The order of the low levels of LiHe₃⁷⁺ (line, R = 1 bohr)

Two electrons move in the continuum around fixed nuclei: He(1), Li, He(2) and He(3) lie on a line in that order, with spacing R, where R = 1. In atomic units Ĥ = h₁ + h₂ + 1/r₁₂, with h = −∇²/2 − 2/r_He(1) − 3/r_Li − 2/r_He(2) − 2/r_He(3). Energies omit the nuclear repulsion, 4/1 + 2·6/1 + 4/2 + 6/2 + 4/3 ≈ 22.333. The point group is C∞v, of whose rotations about the z axis only multiples of 45° are used to sort the states. Levels are numbered 1¹Σ⁺, 2¹Σ⁺, … in each sector. How much of their order can be proved?

Bounds are rounded outwards (lower ones down, upper ones up). Gaps come from the printed numbers.

The states of h below −1.9 are counted by the eigenvalues above 1 of its Birman–Schwinger kernel. Expanding that in 2024 Sturmians, with a bound on the rest, shows that eigenvalue number 29 is at most 0.977, so there are only 28: 10×σ + 5×π + 3×δ + φ. Gaussian orbitals |i⟩ approximate those, and 2×π + 3×σ more allow for correlation. Bounds on their residuals prove h ≥ Σ eᵢ|i⟩⟨i| − 1.9(1 − P), where P projects on all 35. These are the main ones used below, with their radius about the centre of charge, their mean inverse distance from each kind of centre (which shows where they sit) and their e:

orbital | √⟨r²⟩ | ⟨1/r_He(1)⟩ | ⟨1/r_Li⟩ | ⟨1/r_He(2)⟩ | ⟨1/r_He(3)⟩ | e
1σ | 0.708 | 0.99 | 2.88 | 1.15 | 0.54 | −9.605
2σ | 1.06 | 0.73 | 1.07 | 1.97 | 1.14 | −7.395
3σ | 1.49 | 1.75 | 1.08 | 0.74 | 0.86 | −5.995
4σ | 1.56 | 0.77 | 1.00 | 1.19 | 1.56 | −5.021
1π | 1.2 | 0.69 | 1.05 | 0.89 | 0.55 | −4.965
5σ | 1.6 | 0.63 | 0.80 | 0.83 | 0.51 | −3.947

Without repulsion a configuration has its bare energy, the sum of its e. A state with an electron outside P is only known to lie above −9.605 − 1.9 = −11.505, a ceiling on every bound from these orbitals. Bazley's projection restores part of the repulsion: by Cauchy–Schwarz, 1/r₁₂ is at least the operator that is (Q r₁₂ Q)⁻¹ on a set Q of configurations and 0 elsewhere, so that replacement lowers every level. Here Q holds all 1225 products, and the true Ĥ in the same space gives upper bounds (33 s). Each gap is relative to the level's distance below the one-electron ion at −9.601.

level | leading configuration (uncertified) | its bare energy | lower | upper | gap
1¹Σ⁺ | (1σ)² 95% | −9.605 − 9.605 = −19.210 | −17.694 | −17.566 | 1.6%
1³Σ⁺ | 1σ 2σ 98% | −9.605 − 7.395 = −17.000 | −16.222 | −16.201 | 0.32%
2¹Σ⁺ | 1σ 2σ 93% | −9.605 − 7.395 = −17.000 | −15.971 | −15.891 | 1.3%
2³Σ⁺ | 1σ 3σ 97% | −9.605 − 5.995 = −15.600 | −14.837 | −14.802 | 0.67%
3¹Σ⁺ | 1σ 3σ 92% | −9.605 − 5.995 = −15.600 | −14.692 | −14.597 | 1.9%
3³Σ⁺ | 1σ 4σ 97% | −9.605 − 5.021 = −14.626 | −13.937 | −13.899 | 0.88%
4¹Σ⁺ | 1σ 4σ 53% | −9.605 − 5.021 = −14.626 | −13.846 | −13.766 | 1.9%
1³Π | 1σ 1π 98% | −9.605 − 4.965 = −14.570 | −13.739 | −13.712 | 0.66%
5¹Σ⁺ | (2σ)² 53% | −7.395 − 7.395 = −14.790 | −13.688 | −13.552 | 3.4%
1¹Π | 1σ 1π 95% | −9.605 − 4.965 = −14.570 | −13.629 | −13.571 | 1.5%
4³Σ⁺ | 1σ 5σ 98% | −9.605 − 3.947 = −13.552 | −12.892 | −12.867 | 0.77%

The same calculation puts every other level at −12.857 or above, so exactly 5·1 + 1·2 + 4·3 + 1·6 = 25 states lie lower, counting each level's spin and spatial degeneracy. The proved order is 1¹Σ⁺ < 1³Σ⁺ < 2¹Σ⁺ < 2³Σ⁺ < 3¹Σ⁺ < 3³Σ⁺ < 4¹Σ⁺ < 1³Π < {5¹Σ⁺, 1¹Π} < 4³Σ⁺, with overlapping enclosures in braces. Repulsion puts 1³Π below 5¹Σ⁺, although 1σ 1π starts 0.220 above (2σ)².

Separate Temple–Lehmann bounds with correlated Gaussians narrow 1¹Σ⁺ to [−17.576612, −17.576348], 1³Σ⁺ to [−16.20351, −16.203070], 2³Σ⁺ to [−14.8070, −14.8058], 3³Σ⁺ to [−13.9068, −13.9040] and 1³Π to [−13.71698, −13.71527].

Where one configuration makes up at least half of both a triplet and a singlet of the same symmetry, the best of these enclosures test Hund's rule. The means are those of the pure configuration in each spin:

configuration | levels | ⟨r₁₂⟩ | ⟨1/r₁₂⟩ | singlet − triplet | lower level
1σ 2σ | 1³Σ⁺, 2¹Σ⁺ | 1.41, 1.16 | 0.821, 1.18 | [0.232070, 0.31251] | triplet
1σ 3σ | 2³Σ⁺, 3¹Σ⁺ | 1.44, 1.35 | 0.815, 1.07 | [0.1138, 0.2100] | triplet
1σ 4σ | 3³Σ⁺, 4¹Σ⁺ | 1.71, 1.67 | 0.718, 0.925 | [0.0580, 0.1408] | triplet
1σ 1π | 1³Π, 1¹Π | 1.32, 1.19 | 0.889, 1.09 | [0.08627, 0.14598] | triplet